Raising a lower bound a few operators at a time: 2 electrons in 3 orbitals of the molecule CCN(F)S with its C2–H9 and C2–H10 bonds stretched to 1.55 Å

The molecule C₂H₆FNS (SMILES CCN(F)S, with its heavy atoms numbered from the left), with its C2–H9 and C2–H10 bonds stretched from 1.10 to 1.55 Å. We keep 2 electrons in 3 localized RHF/6-31G orbitals, and freeze the other 48. Filled in the mean field: 1 = σ(C2–H9). Empty: 2 = σ*(C2–H10), 3 = σ*(C2–H9).

Let a_p and b_p remove an up and a down electron from orbital p, and E_pq = a_p†a_q + b_p†b_q. Then H = Σ h_pq E_pq + ½ Σ (pq|rs) (E_pq E_rs − δ_qr E_ps) is defined by these rounded integrals, with h_pq = h_qp and (pq|rs) = (qp|rs) = (rs|pq). Any others are set to zero. That can drop small repulsion integrals, apart from their mean field, which we add to h. With that and the rounding, this H is only a model of the active space. Energies are in millihartree.
h11 = −1088, h22 = −391, h33 = −633, h12 = 8, h13 = −3, h23 = −38
(11|11) = 555, (11|22) = 340, (11|33) = 536, (22|22) = 567, (22|33) = 359, (33|33) = 557
(12|12) = 17, (13|13) = 160, (23|23) = 19
(11|12) = −8, (11|13) = 3, (11|23) = 7, (22|12) = 26, (22|13) = 99, (33|12) = −9, (33|13) = 6
(12|13) = 9, (12|23) = 14, (13|23) = −12

E₀ is the lowest energy of this finite-basis H for N↑ = 1 up and N↓ = 1 down electrons. Write u_p = a_p†a_p and d_p = b_p†b_p for the occupations. ⟨H⟩ is linear in the moments, the expectation values of normal-ordered products, which make up the reduced density matrices (RDMs). As H is real, we can take the state to be real, so that a product and its adjoint have the same moment. We also average every state over exchanging up and down, so that ⟨d1⟩ = ⟨u1⟩ and so on. Minimizing ⟨H⟩ over all values of the moments that meet a chosen set of necessary conditions is a semidefinite program, and gives a lower bound (the variational 2-RDM method, or bootstrap).

The N-representability conditions that we impose are:
- Sum rules: ⟨(N↑ − 1)X⟩ = ⟨(N↓ − 1)X⟩ = 0, where X is 1, a_p†a_q or b_p†b_q.
- Box bounds: a product of occupations has a moment between 0 and 1, and any other moment is within ±0.5.
- ⟨A†A⟩ ≥ 0 for each single operator A that is a product of one or two creators or annihilators.
- The square O†O has ⟨O†O⟩ ≥ 0 for every real combination O of the operators in a chosen basis, so that their moment matrix ⟨A†B⟩ is positive semidefinite. It has a block for each way of changing N↑ and N↓, up to exchanging them: a†a (with b†b and 1), a†b, aa, ba, a†a†, a†b†, a and a†. Complete blocks give the P (pair), Q (hole pair) and G (particle–hole) conditions. With only two electrons, P alone would already be exact.

This H is small enough to diagonalize, so we do that first. To make a trial state, we take the main kets of the exact lowest state, and optimize and round their amplitudes. This trial state, which we don't normalize, gives an upper bound. In its kets, pq creates the singlet pair a_p†b_q† + a_q†b_p†, and pp creates a_p†b_p†.
ψ = 200|11⟩ − 34|33⟩ − 3|23⟩ − 2|22⟩
Its energy is U ≈ −1648.869, and its correlation energy, counted from its first ket, is 28. The orbitals hold 1.94, 0.00 and 0.06 electrons. By the gap we mean U minus the lower bound, and by a gain or loss a rise or fall of the lower bound. We also solve with complete blocks beforehand, and use that bound and E₀ to judge our progress and decide when to stop.

We start with an empty basis. The bound is then −2511.

At each step we look for single operators or small groups that would rule out the current minimizer, and shortlist them, mainly by cheap estimates that use ψ. We try each candidate by solving again, and keep the one that raises the bound most per operator. Those that we show or work through are picked afterwards: the winner, and a sample that favours large gains and violations. Choices are made before rounding, and ties or very near ties are broken arbitrarily. Gains, losses and computed bounds follow from the rounded gaps, so a very small gain or loss shows as zero. Moments, matrix entries, weights and other diagnostics are each rounded from unrounded values, so they can disagree in the last digits, or show as zero when small. Numbers are computed in floating point unless they are called proved. Proved bounds are rounded outwards, and the windows between them come from the printed numbers, as do percentages. By the minimizer we mean the optimal moments, taken near their analytic centre if they aren't unique.

The dual solution is a certificate: it writes ⟨H⟩ as the bound plus nonnegative terms, such as weighted squares. A term's slack is its value in ψ, so the slacks add up to the gap and show where the bound, or ψ, falls short. In a tight certificate, an operator's square can therefore have a large weight only if the operator nearly annihilates ψ. A certificate's split into squares isn't unique, so squares that we quote in different places can come from different splits.

Step 1. The gap is 862. We try 22 candidates, and show 9.
Terms with most slack, taking at most one from each block: 376(0.5 + ⟨d2a1†a3⟩) has 188; 320(0.5 + ⟨a1†b3†b1a3⟩) has 160.
(a) The minimizer has ⟨d2a1†a3⟩ = −0.5 (0.00 in ψ; coefficient 396 in ⟨H⟩, counting every term with this moment), ⟨u2⟩ = 0, ⟨u3⟩ = 0 and ⟨u1u3⟩ = 0. For O = a1†a3 + d2,
⟨O†O⟩ = [⟨u3⟩ − ⟨u1u3⟩] + ⟨u2⟩ + 2⟨d2a1†a3⟩ = 0.00 + 0.00 − 1.00 = −1.00, against 0.03 in ψ.
Adding a1†a3 and d2 would constrain ⟨d2a1†a3⟩, whose box-bound term has slack 188. They gain 192.
(b) The minimizer has ⟨d1a2†a3⟩ = −0.5 (0.00 in ψ; coefficient 28 in ⟨H⟩), ⟨a2†a3⟩ = 0.5 (0.00 in ψ; coefficient −152 in ⟨H⟩), ⟨u1d2⟩ = 0 and ⟨u1d3⟩ = 0. For O = a1†b2 − a1†b3,
⟨O†O⟩ = [⟨u2⟩ − ⟨u1d2⟩] + [⟨u3⟩ − ⟨u1d3⟩] − 2[⟨a2†a3⟩ − ⟨d1a2†a3⟩] = 0.00 + 0.00 − 2.00 = −2.00, against 0.02 in ψ.
Adding a1†b2 and a1†b3 would constrain ⟨a2†a3⟩ and ⟨d1a2†a3⟩, whose box-bound terms have slack 67 + 5 = 72. They gain 28.
(c) The minimizer has ⟨u2d3⟩ = 0. For O = a1†b2 − a3†b2,
⟨O†O⟩ = [⟨u2⟩ − ⟨u1d2⟩] + [⟨u2⟩ − ⟨u2d3⟩] + 2⟨d2a1†a3⟩ = 0.00 + 0.00 − 1.00 = −1.00, against less than 0.01 in ψ.
Adding a1†b2 and a3†b2 would constrain ⟨d2a1†a3⟩, whose box-bound term has slack 188. They gain 192.
Gains from other candidates: a3†a1 and d2 → 155; b1a1 and b3a3 → 133; b2a1 and b2a3 → 192; b1a2 and b3a2 → 192; a1†b1†, a1†b3† and a3†b1† → 172; a1†b3† and a3†b1† → 160.
We keep a1†a3 and d2. Since a1†a3 takes an electron from the nearly empty σ*(C2–H9), it nearly annihilates ψ, and its square averages to only 0.028 there. The new certificate has a1†a3 in the square of a1†a3 + 0.98 d2, with weight 196, and its cross terms with a1†a3 supply 384 of the coefficient 396 of ⟨d2a1†a3⟩ in ⟨H⟩.

In tables, O combines the new operators, and perhaps some already in the basis, so that its square has a negative average at the minimizer.

Step 2. The gap is 670. We try 22 candidates, and show 8.
The off-diagonal moments that lower the minimizer's energy most, relative to ψ, are ⟨a1†b3†b1a3⟩ = −0.5 (0.00 in ψ; coefficient 320 in ⟨H⟩), ⟨a1†b1†b3a3⟩ = −0.5 (−0.17 in ψ; coefficient 320 in ⟨H⟩), ⟨a2†a3⟩ = 0.5 (0.00 in ψ; coefficient −152 in ⟨H⟩) and ⟨d2a1†a2⟩ = −0.5 (0.00 in ψ; coefficient 104 in ⟨H⟩).
The minimizer has ⟨d3a1†a3⟩ = −0.5 (0.00 in ψ; coefficient 24 in ⟨H⟩), ⟨u3⟩ = 0 and ⟨u1u3⟩ = 0. For O = a1†a3 + d3,
⟨O†O⟩ = [⟨u3⟩ − ⟨u1u3⟩] + ⟨u3⟩ + 2⟨d3a1†a3⟩ = 0.00 + 0.00 − 1.00 = −1.00, against 0.06 in ψ.
Adding d3 would constrain ⟨d3a1†a3⟩, whose box-bound term has slack 6. It gains 6. The new minimizer satisfies this square mainly by moving ⟨d3a1†a3⟩ from −0.5 to 0.
Other candidates:
add | O | ⟨O†O⟩ | in ψ | gain
u1 | a1†a3 + 0.2 u1 | −0.060 | 0.067 | 0
a1†a2 | a1†a2 − a1†a3 | −1.0 | 0.02 | 144
a2†a3 | a2†a3 − d2 | −1.0 | 0.03 | 14
b1†b3 | a1†a3 + b1†b3 | −1.0 | 0.06 | 160
b3†b1 | a1†a3 + 0.4 b3†b1 | −0.24 | 0.052 | 131
a1†b1, a3†b3 | a1†b1 − a3†b3 | −1.0 | <0.01 | 160
b3a1, b1a3 | b3a1 + b1a3 | −1.0 | 0 | 160
We keep b1†b3, which moves an electron from σ*(C2–H9) to σ(C2–H9). Since b1†b3 takes an electron from the nearly empty σ*(C2–H9), it nearly annihilates ψ, and its square averages to only 0.028 there. The new certificate has b1†b3 in the square of a1†a3 + 0.89 b1†b3 + 0.83 d2, with weight 181, and its cross terms with b1†b3 supply all of the coefficient 320 of ⟨a1†b3†b1a3⟩ in ⟨H⟩.

Step 3. The gap is 510. We try 24 candidates, and show 9.
Terms with most slack: 320(0.5 + ⟨a1†b1†b3a3⟩) has 107; 136(0.5 + ⟨d2a1†a2⟩) has 68.
(a) The minimizer has ⟨a2†a3⟩ = 0.5 (0.00 in ψ; coefficient −152 in ⟨H⟩), ⟨u2⟩ = 0, ⟨u3⟩ = 0, ⟨u1u2⟩ = 0, ⟨u1u3⟩ = 0 and ⟨u1a2†a3⟩ = 0. For O = a1†a2 − a1†a3,
⟨O†O⟩ = [⟨u2⟩ − ⟨u1u2⟩] + [⟨u3⟩ − ⟨u1u3⟩] − 2[⟨a2†a3⟩ − ⟨u1a2†a3⟩] = 0.00 + 0.00 − 1.00 = −1.00, against 0.02 in ψ.
Adding a1†a2 would constrain ⟨d2a1†a2⟩, ⟨a2†a3⟩ and ⟨a1†b2†b1a3⟩, whose box-bound terms have slack 68 + 67 + 18 = 153. It gains 162.
(b) The minimizer has ⟨a1†b1†b3a3⟩ = −0.5 (−0.17 in ψ; coefficient 320 in ⟨H⟩), ⟨u1d1⟩ = 1 and ⟨u3d3⟩ = 0. For O = b3a3 + 0.4 b1a1,
⟨O†O⟩ = ⟨u3d3⟩ + 0.16⟨u1d1⟩ + 0.8⟨a1†b1†b3a3⟩ = 0.00 + 0.16 − 0.40 = −0.24, against 0.051 in ψ.
Adding b1a1 and b3a3 would constrain ⟨a1†b1†b3a3⟩, whose box-bound term has slack 107. They gain 119.
(c) The minimizer has ⟨u1⟩ = 1. For O = b1†b3 + 0.4 a3†a1,
⟨O†O⟩ = [⟨u3⟩ − ⟨u1u3⟩] + 0.16[⟨u1⟩ − ⟨u1u3⟩] + 0.8⟨a1†b1†b3a3⟩ = 0.00 + 0.16 − 0.40 = −0.24, against 0.052 in ψ.
Adding a3†a1 would constrain ⟨a1†b1†b3a3⟩, whose box-bound term has slack 107. It gains 131.
Gains from other candidates: a2†a3 and b2†b3 → 119; a3†a2 and b1†b2 → 146; b2†b3 → 100; b3†b1 → 131; d3 → 6; a1†b1† and a3†b3† → 119.
We keep a1†a2, which moves an electron from σ*(C2–H10) to σ(C2–H9). The new certificate has a1†a2 in the square of a1†a2 − 0.43 a1†a3 + 0.38 d2 + 0.1 b1†b3, with weight 178, and its cross terms with a1†a2 supply all of the coefficient −152 of ⟨a2†a3⟩ in ⟨H⟩.

Step 4. The gap is 348. We try 22 candidates, and show 10.
Terms with most slack: 320(0.5 + ⟨a1†b1†b3a3⟩) has 107; 56(0.5 + ⟨a1†b3†b2a2⟩) has 28; 56(0.5 + ⟨a1†b2†b3a2⟩) has 28.
Off the diagonal, the energy is lowered most by ⟨a1†b1†b3a3⟩ = −0.5 (−0.17 in ψ; coefficient 320 in ⟨H⟩), ⟨a1†b3†b2a2⟩ = −0.5 (0.00 in ψ; coefficient 56 in ⟨H⟩), ⟨a1†b2†b3a2⟩ = −0.5 (0.00 in ψ; coefficient 56 in ⟨H⟩) and ⟨a1†b3†b2a3⟩ = 0.5 (0.00 in ψ; coefficient −48 in ⟨H⟩).
The minimizer has ⟨a2†b2†b3a3⟩ = −0.5 (0.00 in ψ; coefficient 38 in ⟨H⟩), ⟨a2†b3†b2a3⟩ = −0.5 (0.00 in ψ; coefficient 38 in ⟨H⟩), ⟨u2⟩ = 0, ⟨u3⟩ = 0 and ⟨u2u3⟩ = 0. For O = a3†a2 + 0.7 b2†b3 + 0.7 b3†b2,
⟨O†O⟩ = 1.49[⟨u2⟩ − ⟨u2u3⟩] + 0.49[⟨u3⟩ − ⟨u2u3⟩] + 1.4⟨a2†b2†b3a3⟩ + 1.4⟨a2†b3†b2a3⟩ = 0.00 + 0.00 − 0.70 − 0.70 = −1.40, against 0.02 in ψ.
Adding a3†a2, b2†b3 and b3†b2 would constrain ⟨a1†b3†b2a2⟩, ⟨a1†b2†b3a2⟩, ⟨a1†b3†b2a3⟩, ⟨a1†b2†b3a3⟩ and 2 more, whose box-bound terms have slack 28 + 28 + 24 + 24 + 38 = 142. They gain 142, and separately they gain 24, 52 and 52.
Other candidates:
add | O | ⟨O†O⟩ | in ψ | gain
a2†a3, b2†b3, b3†b2 | a2†a3 + 0.7 b2†b3 + 0.7 b3†b2 | −1.4 | 0.04 | 142
a3†a1 | b1†b3 + 0.4 a3†a1 | −0.24 | 0.052 | 130
b2†b1 | a1†a2 + a1†a3 + 0.7 b2†b1 | −0.91 | 0.48 | 34
b2†b3 | a1†a2 + b2†b3 | −1.0 | 0.03 | 52
b3†b1 | a1†a2 + 0.4 b3†b1 | −0.24 | 0.14 | 147
b3†b2 | a1†a2 + b3†b2 | −1.0 | <0.01 | 52
d3 | a1†a2 − d3 | −1.0 | 0.03 | 8
b1a1, b3a3 | b3a3 + 0.4 b1a1 | −0.24 | 0.051 | 119
a1†b1†, a3†b3† | a1†b1† + 0.4 a3†b3† | −0.24 | 0.052 | 116
We keep b3†b1, which moves an electron from σ(C2–H9) to σ*(C2–H9). To see why a1†a3 and b3†b1 go together, note that a1†a3|33⟩ = b3†b1|11⟩. These kets have amplitudes −34 and 200 in ψ, so they cancel in a1†a3 + 0.17 b3†b1. Its square averages to 0.00022 in ψ, against 0.028 for a1†a3 alone. The new certificate has b3†b1 in the square of a1†a3 + 0.24 d2 + 0.19 b1†b3 + 0.19 b3†b1 + …, with weight 841, and its cross terms with b3†b1 supply all of the coefficient 320 of ⟨a1†b1†b3a3⟩ in ⟨H⟩.

Step 5. The gap is 200.6. We try 22 candidates, and show 10.
Terms with most slack: 56(0.5 + ⟨a1†b3†b2a2⟩) has 28; 56(0.5 + ⟨a1†b2†b3a2⟩) has 28.
(a) The minimizer has ⟨a2†b2†b3a3⟩ = −0.5 (0.00 in ψ; coefficient 38 in ⟨H⟩), ⟨a1†b3†b2a2⟩ = −0.5 (0.00 in ψ; coefficient 56 in ⟨H⟩), ⟨d3a1†a3⟩ = −0.5 (0.00 in ψ; coefficient 24 in ⟨H⟩), ⟨u1d3⟩ = 0.03, ⟨u2d2⟩ = 0 and ⟨u3d3⟩ = 0. For O = b3a1 + b2a2 + b3a3,
⟨O†O⟩ = ⟨u1d3⟩ + ⟨u2d2⟩ + ⟨u3d3⟩ + 2⟨a1†b3†b2a2⟩ + 2⟨d3a1†a3⟩ + 2⟨a2†b2†b3a3⟩ = 0.03 + 0.00 + 0.00 − 1.00 − 1.00 − 1.00 = −2.97, against 0.03 in ψ.
Adding b3a1, b2a2 and b3a3 would constrain ⟨a1†b3†b2a2⟩, ⟨a2†b2†b3a3⟩ and ⟨d3a1†a3⟩, whose box-bound terms have slack 28 + 19 + 6 = 53. They gain 52.9.
(b) The minimizer has ⟨a1†b2†b3a3⟩ = 0.5 (0.00 in ψ; coefficient −48 in ⟨H⟩), ⟨u2⟩ = 0.00, ⟨u3⟩ = 0.03, ⟨u1u3⟩ = 0 and ⟨u2u3⟩ = 0. For O = a3†a2 − b1†b3,
⟨O†O⟩ = [⟨u2⟩ − ⟨u2u3⟩] + [⟨u3⟩ − ⟨u1u3⟩] − 2⟨a1†b2†b3a3⟩ = 0.00 + 0.03 − 1.00 = −0.97, against 0.03 in ψ.
Adding a3†a2 would constrain ⟨a1†b3†b2a3⟩ and ⟨a1†b2†b3a3⟩, whose box-bound terms have slack 24 + 24 = 48. It gains 48.1.
(c) The minimizer has ⟨d1a2†a3⟩ = −0.5 (0.00 in ψ; coefficient 28 in ⟨H⟩), ⟨a1†b3†b2a3⟩ = 0.5 (0.00 in ψ; coefficient −48 in ⟨H⟩), ⟨u1d2⟩ = 0.00 and ⟨a2†a3⟩ = 0.01. For O = a1†b2 − a1†b3 + a3†b3,
⟨O†O⟩ = [⟨u2⟩ − ⟨u1d2⟩] + [⟨u3⟩ − ⟨u1d3⟩] + [⟨u3⟩ − ⟨u3d3⟩] − 2[⟨a2†a3⟩ − ⟨d1a2†a3⟩] − 2⟨a1†b3†b2a3⟩ + 2⟨d3a1†a3⟩ = 0.00 + 0.00 + 0.03 − 1.02 − 1.00 − 1.00 = −2.99, against 0.02 in ψ.
Adding a1†b2, a1†b3 and a3†b3 would constrain ⟨a1†b3†b2a3⟩, ⟨d1a2†a3⟩ and ⟨d3a1†a3⟩, whose box-bound terms have slack 24 + 14 + 6 = 44. They gain 43.9.
Gains from other candidates: a3†a2, b2†b3 and b3†b2 → 142.0; b1†b2 → 17.0; b2†b1 → 16.9; b2†b3 → 52.0; b3†b2 → 51.9; d3 → 7.6; b2a2, b1a3 and b3a3 → 52.9.
We keep b2†b3, which moves an electron from σ*(C2–H9) to σ*(C2–H10). The new certificate has b2†b3 in the square of a1†a2 − 0.86 a1†a3 − 0.13 b1†b3 + 0.05 b2†b3 + …, with weight 568, and its cross terms with b2†b3 supply all of the coefficient 56 of ⟨a1†b3†b2a2⟩ in ⟨H⟩.

Step 6. The gap is 148.6. We try 22 candidates, and show 8.
Off the diagonal, the energy is lowered most by ⟨a1†b2†b3a2⟩ = −0.5 (0.00 in ψ; coefficient 56 in ⟨H⟩), ⟨a1†b2†b3a3⟩ = 0.5 (0.00 in ψ; coefficient −48 in ⟨H⟩) and ⟨a2†b2†b3a3⟩ = −0.5 (0.00 in ψ; coefficient 38 in ⟨H⟩).
add | O | ⟨O†O⟩ | in ψ | gain
a2†a1 | b2†b3 + 0.4 a2†a1 | −0.21 | 0.18 | 18.2
a2†a3, a3†a2, b3†b2 | b3†b2 + 0.7 a2†a3 + 0.7 a3†a2 | −1.4 | 0.02 | 90.0
a3†a2 | a3†a2 − b1†b3 | −1.0 | 0.03 | 42.9
u3 | u3 + b1†b3 | −0.93 | 0.057 | 6.0
b1†b2 | a1†a2 + b1†b2 | −1.0 | <0.01 | 17.0
b3†b2 | a1†a2 + b3†b2 | −1.0 | <0.01 | 51.9
a1†b1, a1†b3, a2†b2 | a1†b1 + a1†b3 − a2†b2 | −3.0 | 0.03 | 50.8
b1a2, b2a3 | b1a2 + b2a3 | −1.0 | <0.01 | 28.0
We keep b3†b2, which moves an electron from σ*(C2–H10) to σ*(C2–H9).

Step 7. The gap is 96.7. We try 22 candidates, and show 8.
Off the diagonal, the energy is lowered most by ⟨a2†b2†b3a3⟩ = −0.5 (0.00 in ψ; coefficient 38 in ⟨H⟩), ⟨a2†b3†b2a3⟩ = −0.5 (0.00 in ψ; coefficient 38 in ⟨H⟩), ⟨a1†b2†b1a2⟩ = −0.5 (0.00 in ψ; coefficient 34 in ⟨H⟩) and ⟨d3a1†a2⟩ = 0.47 (0.00 in ψ; coefficient −36 in ⟨H⟩).
add | O | ⟨O†O⟩ | in ψ | gain
u1, a2†a3, a3†a2 | b3†b2 + 0.6 a2†a3 + 0.6 a3†a2 + 0.3 u1 | −1.4 | 0.10 | 54.8
a2†a3 | a2†a3 + b3†b2 | −1.0 | 0.03 | 37.0
a3†a2 | a3†a2 + b3†b2 | −1.0 | <0.01 | 38.1
d3 | a1†a3 + d3 | −0.93 | 0.057 | 7.9
a2†b2, a3†b3 | a2†b2 − a3†b3 | −1.0 | <0.01 | 18.7
b2a2, b3a3 | b2a2 + b3a3 | −1.0 | 0.03 | 19.0
b3a2, b2a3 | b3a2 + b2a3 | −1.0 | <0.01 | 19.0
a1†b1†, a1†b2†, a2†b1† | a1†b1† + a1†b2† + a2†b1† | −2.8 | 0.09 | 17.6
We keep a3†a2, which moves an electron from σ*(C2–H10) to σ*(C2–H9).

Step 8. The gap is 58.6. We try 22 candidates, and show 10.
Off the diagonal, the energy is lowered most by ⟨d3a1†a2⟩ = 0.49 (0.00 in ψ; coefficient −36 in ⟨H⟩), ⟨a1†b2†b1a2⟩ = −0.5 (0.00 in ψ; coefficient 34 in ⟨H⟩), ⟨a1†b1†b2a2⟩ = −0.5 (−0.01 in ψ; coefficient 34 in ⟨H⟩) and ⟨d1a2†a3⟩ = −0.49 (0.00 in ψ; coefficient 28 in ⟨H⟩).
add | O | ⟨O†O⟩ | in ψ | gain
1 | a1†a3 + b1†b3 + 0.5 | −0.19 | 0.31 | 0.0
u3 | u3 − b3†b2 | −1.0 | 0.02 | 20.1
d1 | a1†a2 + a3†a2 + 0.7 d1 | −0.91 | 0.48 | 18.4
d3 | a3†a2 − d3 | −1.0 | 0.02 | 21.9
a1†b1, a2†b2 | a1†b1 − a2†b2 | −1.0 | <0.01 | 16.8
a2†b3, a3†b3 | a2†b3 + a3†b3 | −0.93 | 0.023 | 13.0
a3†b2, a3†b3 | a3†b2 + a3†b3 | −1.0 | <0.01 | 13.6
b2a1, b1a2 | b2a1 + b1a2 | −1.0 | 0 | 17.0
b3a2, b3a3 | b3a2 − b3a3 | −1.0 | 0.02 | 14.0
a1†b2†, a2†b1† | a1†b2† + a2†b1† | −0.93 | 0.057 | 15.7
We keep d3, which counts the down electrons in σ*(C2–H9).

Step 9. The gap is 36.7. We try 22 candidates, and show 7.
Terms with most slack: 34(0.5 + ⟨a1†b2†b1a2⟩) has 17; 34(0.5 + ⟨a1†b1†b2a2⟩) has 17.
Off the diagonal, the energy is lowered most by ⟨a1†b2†b1a2⟩ = −0.5 (0.00 in ψ; coefficient 34 in ⟨H⟩), ⟨a1†b1†b2a2⟩ = −0.5 (−0.01 in ψ; coefficient 34 in ⟨H⟩) and ⟨a1†b1†b3a3⟩ = −0.181 (−0.165 in ψ; coefficient 320 in ⟨H⟩).
add | O | ⟨O†O⟩ | in ψ | gain
d1 | a1†a3 + 0.2 b3†b1 − 0.1 d1 | −0.0062 | 0.011 | 0.0
b1†b2 | a1†a2 + b1†b2 | −1.0 | <0.01 | 17.0
b2†b1 | a1†a2 + 0.4 b2†b1 | −0.24 | 0.15 | 17.0
a1†b3, a3†b1 | a1†b3 − 0.2 a3†b1 | −0.035 | 0.0011 | 1.3
b2a1, b1a2 | b2a1 + b1a2 | −1.0 | 0 | 16.9
a1†b1†, a2†b2† | a1†b1† + 0.4 a2†b2† | −0.24 | 0.18 | 11.8
a1†b2†, a2†b1† | a1†b2† + a2†b1† | −0.93 | 0.057 | 15.7
We keep b1†b2, which moves an electron from σ*(C2–H10) to σ(C2–H9).

Step 10. The gap is 19.72. We try 22 candidates, and show 7.
Off the diagonal, the energy is lowered most by ⟨a1†b1†b2a2⟩ = −0.5 (−0.01 in ψ; coefficient 34 in ⟨H⟩), ⟨a1†b1†b3a3⟩ = −0.181 (−0.165 in ψ; coefficient 320 in ⟨H⟩) and ⟨a1†b3†b1a3⟩ = −0.007 (0.000 in ψ; coefficient 320 in ⟨H⟩).
add | O | ⟨O†O⟩ | in ψ | gain
a2†a1 | b1†b2 + 0.4 a2†a1 | −0.24 | 0.15 | 16.21
b2†b1 | a1†a2 + 0.4 b2†b1 | −0.24 | 0.15 | 17.01
a1†b2, a2†b1 | a1†b2 − 0.4 a2†b1 | −0.25 | 0.15 | 15.75
b1a1, b2a2 | b2a2 + 0.4 b1a1 | −0.25 | 0.15 | 16.39
b1a1, b3a3 | b3a3 + 0.2 b1a1 | −0.035 | 0.0009 | 1.30
a1†b1†, a2†b2† | a1†b1† + 0.4 a2†b2† | −0.24 | 0.18 | 11.87
a1†b1†, a2†b2†, a3†b3† | a1†b1† + 0.4 a2†b2† + 0.2 a3†b3† | −0.28 | 0.15 | 16.52
We keep b2†b1, which moves an electron from σ(C2–H9) to σ*(C2–H10). The new certificate has b2†b1 in the square of a1†a2 + 0.94 a1†a3 + 0.39 d2 + 0.04 b2†b1 + …, with weight 381, and its cross terms with b2†b1 supply all of the coefficient 34 of ⟨a1†b1†b2a2⟩ in ⟨H⟩.

If a square averages to −v at the minimizer, forcing it up to zero should raise the bound by about kv²/2, where k is its stiffness. A new operator often gains more than that, since it allows other squares too. One extra solve gives the stiffness of every square: 1/k = gᵀ(∇²Φ)⁻¹g, where g is the gradient of that average with respect to the independent moments, and Φ = −μ Σ log det is the interior-point solver's barrier, summed over the blocks and scalar inequalities, at the central path's point with μ = gap/200. These estimates can be a poor guide, so we leave them out at steps where box bounds account for much of the gap, and out of a step's table, or its set of worked examples, if that has an estimate far above the gap.

Step 11. The gap is 2.713. We try 22 candidates, and show 10.
Terms with most slack: the square of a1†a3 + 0.22 d2 + 0.19 b3†b1 + 0.19 b1†b3 + … with weight 861 has 1.1; 13⟨u3d3⟩ has 0.37.
add | lowest eigenvector of the enlarged matrix | eigenvalue −v | eigenvector's square in ψ | k | kv²/2 | gain
1 | 0.9 a1†a3 + 0.4 b1†b3 + 0.2 b3†b1 − 0.2 + … | −0.031 | 0.037 | 140 | 0.067 | 0.186
1, a3†a1 | 0.7 b1†b3 + 0.7 a1†a3 + 0.1 a3†a1 − 0.2 + … | −0.047 | 0.040 | 92 | 0.10 | 1.173
u1 | 0.8 a1†a3 + 0.5 b1†b3 − 0.2 u1 + 0.2 b3†b1 + … | −0.038 | 0.047 | 92 | 0.066 | 0.187
a3†a1 | 0.7 b1†b3 + 0.7 a1†a3 + 0.1 d3 + 0.1 a3†a1 + … | −0.0058 | 0.00093 | 61000 | 1.0 | 1.098
a3†a1, d1 | 0.7 b1†b3 + 0.7 a1†a3 − 0.2 d1 + 0.2 a3†a1 + … | −0.049 | 0.042 | 82 | 0.10 | 1.173
d1 | 0.9 a1†a3 + 0.4 b1†b3 − 0.2 d1 + 0.2 b3†b1 + … | −0.032 | 0.038 | 140 | 0.072 | 0.186
a1†b3, a3†b1 | a1†b3 − 0.2 a3†b1 | −0.034 | 0.0005 | 9800 | 5.7 | 1.291
a1†b3, a3†b3 | 0.9 a1†b3 − 0.4 a3†b3 | −0.012 | 0.023 | 1700 | 0.12 | 0.153
b1a1, b3a3 | b3a3 + 0.2 b1a1 | −0.034 | 0.0003 | 9800 | 5.7 | 1.292
a1†b1†, a3†b3† | a1†b1† + 0.2 a3†b3† | −0.034 | 0.0008 | 9200 | 5.3 | 1.289
We keep a3†a1, which moves an electron from σ(C2–H9) to σ*(C2–H9). Note that b1†b3|33⟩ = a3†a1|11⟩. These kets have amplitudes −34 and 200 in ψ, so they cancel in b1†b3 + 0.17 a3†a1. Its square averages to 0.00022 in ψ, against 0.028 for b1†b3 alone. The new certificate has a3†a1 in the square of b1†b3 − 0.58 b1†b2 + 0.4 a1†a3 + 0.17 a3†a1 + …, with weight 386, and its cross terms with a3†a1 supply 133 of the coefficient 320 of ⟨a1†b1†b3a3⟩ in ⟨H⟩.

Steps 12 and 13, showing only what we keep:
step | gap | add | O | ⟨O†O⟩ | in ψ | gain
12 | 1.615 | b1a1, b3a3 | b3a3 + 0.2 b1a1 | −0.032 | 0.0009 | 1.196
13 | 0.419 | b2a2 | b2a2 + 0.9 b3a3 + 0.2 b1a1 | −0.014 | 0.0013 | 0.313

With 15 operators added, the bound is −1648.975 and the gap is 0.106. We stop here, because little is left to gain in this way.

Gains from completing one block: a†a → 0.081; a†b → 0.099; aa → 0.000; ba → 0.102; a†a† → 0.000; a†b† → 0.051.
Completing every block, which gives all of P, Q and G, would leave a gap of 0.004. Adding the T1 and T2 conditions as well, ⟨O†O + OO†⟩ ≥ 0 for every cubic O, would leave 0.004.

To see which of the first 12 choices still matter, we take each out of the final basis in turn:
operators | gain when added | loss if removed now
a1†a3, d2 | 192 | 428
b1†b3 | 160 | 153.2
a1†a2 | 162 | 88.0
b3†b1 | 147 | 1.436
b2†b3 | 52.0 | 1.342
b3†b2 | 51.9 | 19.01
a3†a2 | 38.1 | 33.1
d3 | 21.9 | 21.90
b1†b2 | 17.0 | 17.00
b2†b1 | 17.01 | 0.605
a3†a1 | 1.098 | 0.944
b1a1, b3a3 | 1.196 | 1.509

The sum-of-squares certificate for the conditions that we chose, rounded to rational numbers and verified in exact arithmetic, proves E₀ ≥ −1648.976. These are some of its main squares:
weight | operator | slack
838 | a1†a3 + 0.22 d2 + 0.22 a3†a2 + 0.19 b1†b3 + … | 0.048
713 | a1†a2 − 0.2 a3†a2 + 0.11 d2 + 0.05 b1†b3 + … | 0.028
441 | b2a2 + 0.09 b3a3 + 0.03 b1a1 | 0.0003
116 | a3†a2 − 0.34 d2 − 0.32 b1†b3 + 0.25 b3†b2 + … | 0.012
35 | b3a3 + 0.17 b1a1 | 0.0001
14 | b1†b3 − 0.94 b3†b2 − 0.88 b1†b2 + 0.16 a3†a1 + … | 0.003
Note that b3a3|33⟩ = b1a1|11⟩. These kets have amplitudes −34 and 200 in ψ, so they cancel in b3a3 + 0.17 b1a1. Its square averages to 0 in ψ, against 0.028 for b3a3 alone.

With the trial state, we have proved −1648.976 ≤ E₀ ≤ −1648.868, a window of 0.108, or 0.39% of ψ's correlation energy. Our earlier diagonalization gave E₀ ≈ −1648.873, so the lower bound is off by 0.103 and the upper by 0.005.